Certifying the spin gap of a sawtooth ring of 4 triangles in the attractive Hubbard model

The eight sites have one orbital each, and the 12 bonds are 1–2–3–4, 1–4, 1–5, 1–6, 2–5, 2–7, 3–7, 3–8, 4–6 and 4–8. The Hamiltonian is H = −t Σ hᵢⱼ + U Σ nᵢ↑nᵢ↓, where hᵢⱼ = Σσ (c†ᵢσ cⱼσ + h.c.) hops along a bond. Here t = −1 and U = −2, so energies are in units of |t|.

For nine electrons in this finite lattice model, E(S) is the lowest energy with total spin S. Which spin lies lowest, and by how much?

Bounds are rounded outwards (lower ones down, upper ones up, after a tiny safety margin that can shift even round values). Gaps and percentages come from the rounded numbers.

The one-electron levels are −2, −1.414 (twice), −1.236, 0, 1.414 (twice) and 3.236, so nine free electrons leave an open shell, with one in the orbital at 0. That level is spanned by |5⟩ − |6⟩ − |7⟩ + |8⟩.

S | multiplets | free electrons | E(S) ≤ (numerical eigenvector)
1/2 | 2,352 | −12.13 | −17.480
3/2 | 1,344 | −9.48 | −14.239
5/2 | 216 | −6.65 | −10.179
7/2 | 8 | −2.00 | −3.999

The trial states suggest Δ = E(3/2) − E(1/2) ≈ 3.241, but a positive lower bound on Δ needs a lower bound on E(3/2) above −17.480. We minimize ⟨H⟩ over moments for which ⟨A†B⟩ is a positive semidefinite matrix, and verify the dual solution in interval arithmetic. The sector enters as ⟨A†Z⟩ = 0 for Z = Σnᵢ − 9 and the total Sᶻ − S and S⁺, which annihilate a multiplet's top state. Moments are averaged over the eight permutations of the sites that preserve H. Rung 0 draws A and B from 1, cᵢσ, nᵢ, nᵢ↑nᵢ↓, cᵢ↑cᵢ↓ and the spins Sᵢ, and each later rung adds a family, all together with adjoints, spin-rotated images and i ↔ j.

rung | added | moments | seconds | E(1/2) ≥ | E(3/2) ≥ | Δ ≥ | Δ ≤
0 | – | 72 and 72 | 0.08 | −20.129 | −15.479 | 2.001 | 5.890
1 | nᵢ↓cᵢ↑ on the 8 sites | 100 and 100 | 0.09 | −17.777 | −14.916 | 2.564 | 3.538
2 | c†ⱼ↓cᵢ↑cᵢ↓ on the 12 bonds | 241 and 241 | 0.2 | −17.706 | −14.744 | 2.736 | 3.467
3 | nᵢcⱼ↑ on the 12 bonds | 449 and 449 | 0.6 | −17.589 | −14.516 | 2.964 | 3.350
4 | c†ᵢσ cⱼσ′ and cᵢσ cⱼσ′ on the 12 bonds | 629 and 629 | 1.2 | −17.578 | −14.498 | 2.982 | 3.339
5 | c†ₖ↓cᵢ↑cᵢ↓ on the 14 pairs i, k two bonds apart | 948 and 948 | 2.4 | −17.550 | −14.467 | 3.013 | 3.311
6 | nᵢcₖ↑ on the 14 pairs i, k two bonds apart | 1155 and 1155 | 5.2 | −17.526 | −14.406 | 3.074 | 3.287
7 | Sᶻᵢcⱼ↑ + S⁻ᵢcⱼ↓ on the 12 bonds | 1601 and 1601 | 12 | −17.508 | −14.383 | 3.097 | 3.269

Rung 0 is the first to prove Δ > 0, and the last bracket is 5.3% as wide as the expected gap. For the other spins, rung 0 without the condition on S⁺ gives E(S) ≥ −10.651 for all S ≥ 5/2. So the ground state is a doublet, and these bounds put every other spin at least 3.097 higher. Here the sectors are small enough for verified Cholesky factorizations of H − E. With the numerical eigenvectors they give −17.4804 ≤ E(1/2) ≤ −17.4803 and −14.2396 ≤ E(3/2) ≤ −14.2395, so 3.2407 ≤ Δ ≤ 3.2409. The differences of each rung's two lower bounds, 2.861, 2.962, 3.073, 3.080, 3.083, 3.120 and 3.125 from rung 1 on, are only estimates. At rung 7, a rotation-invariant mixture with only ⟨S²⟩ ≥ 15/4 has 769 moments and gives E(3/2) ≥ −16.649, a loss of 2.266. Keeping Sᶻ = 3/2 but dropping the condition on S⁺ gives −14.383, with no loss at these digits.

Some uncertified moments at rung 7, beside the symmetry-averaged trial states', are:

moment | S = 1/2, optimum | S = 1/2, trial | S = 3/2, optimum | S = 3/2, trial
⟨Sᶻ₁⟩ | 0.027 | 0.026 | 0.137 | 0.144
⟨Sᶻ₅⟩ | 0.098 | 0.099 | 0.238 | 0.231
⟨h₁₂⟩ | −0.708 | −0.705 | −0.768 | −0.709
⟨h₁₅⟩ | −1.106 | −1.113 | −0.759 | −0.780
electrons per orbital at −2.000 | 1.982 | 1.984 | 1.972 | 1.977
electrons per orbital at −1.414 | 1.961 | 1.963 | 1.768 | 1.496
electrons per orbital at −1.236 | 1.951 | 1.960 | 1.427 | 1.959
electrons per orbital at 0.000 | 1.006 | 1.007 | 0.998 | 1.020
electrons per orbital at 1.414 | 0.056 | 0.049 | 0.520 | 0.514

For other values of U the first rungs give these lower bounds on Δ.

U | E(1/2) ≤ | E(3/2) ≤ | difference | rung 1 | rung 2 | rung 3 | rung 4 | rung 5 | rung 6 | rung 7
−8 | −37.566 | −30.907 | 6.659 | 5.067 | 5.520 | 6.158 | 6.175 | 6.220 | 6.287 | 6.329
1 | −9.764 | −7.377 | 2.387 | 2.012 | 2.104 | 2.159 | 2.207 | 2.246 | 2.263 | 2.305
2 | −7.605 | −5.480 | 2.125 | 1.416 | 1.579 | 1.683 | 1.740 | 1.795 | 1.837 | 1.921
4 | −3.860 | −2.271 | 1.589 | 0.525 | 0.763 | 0.956 | 1.028 | 1.096 | 1.160 | 1.303
8 | 2.018 | 3.037 | 1.019 | −0.274 | −0.025 | 0.268 | 0.351 | 0.430 | 0.509 | 0.678
16 | 11.363 | 12.005 | 0.642 | −0.578 | −0.413 | −0.058 | 0.050 | 0.117 | 0.191 | 0.335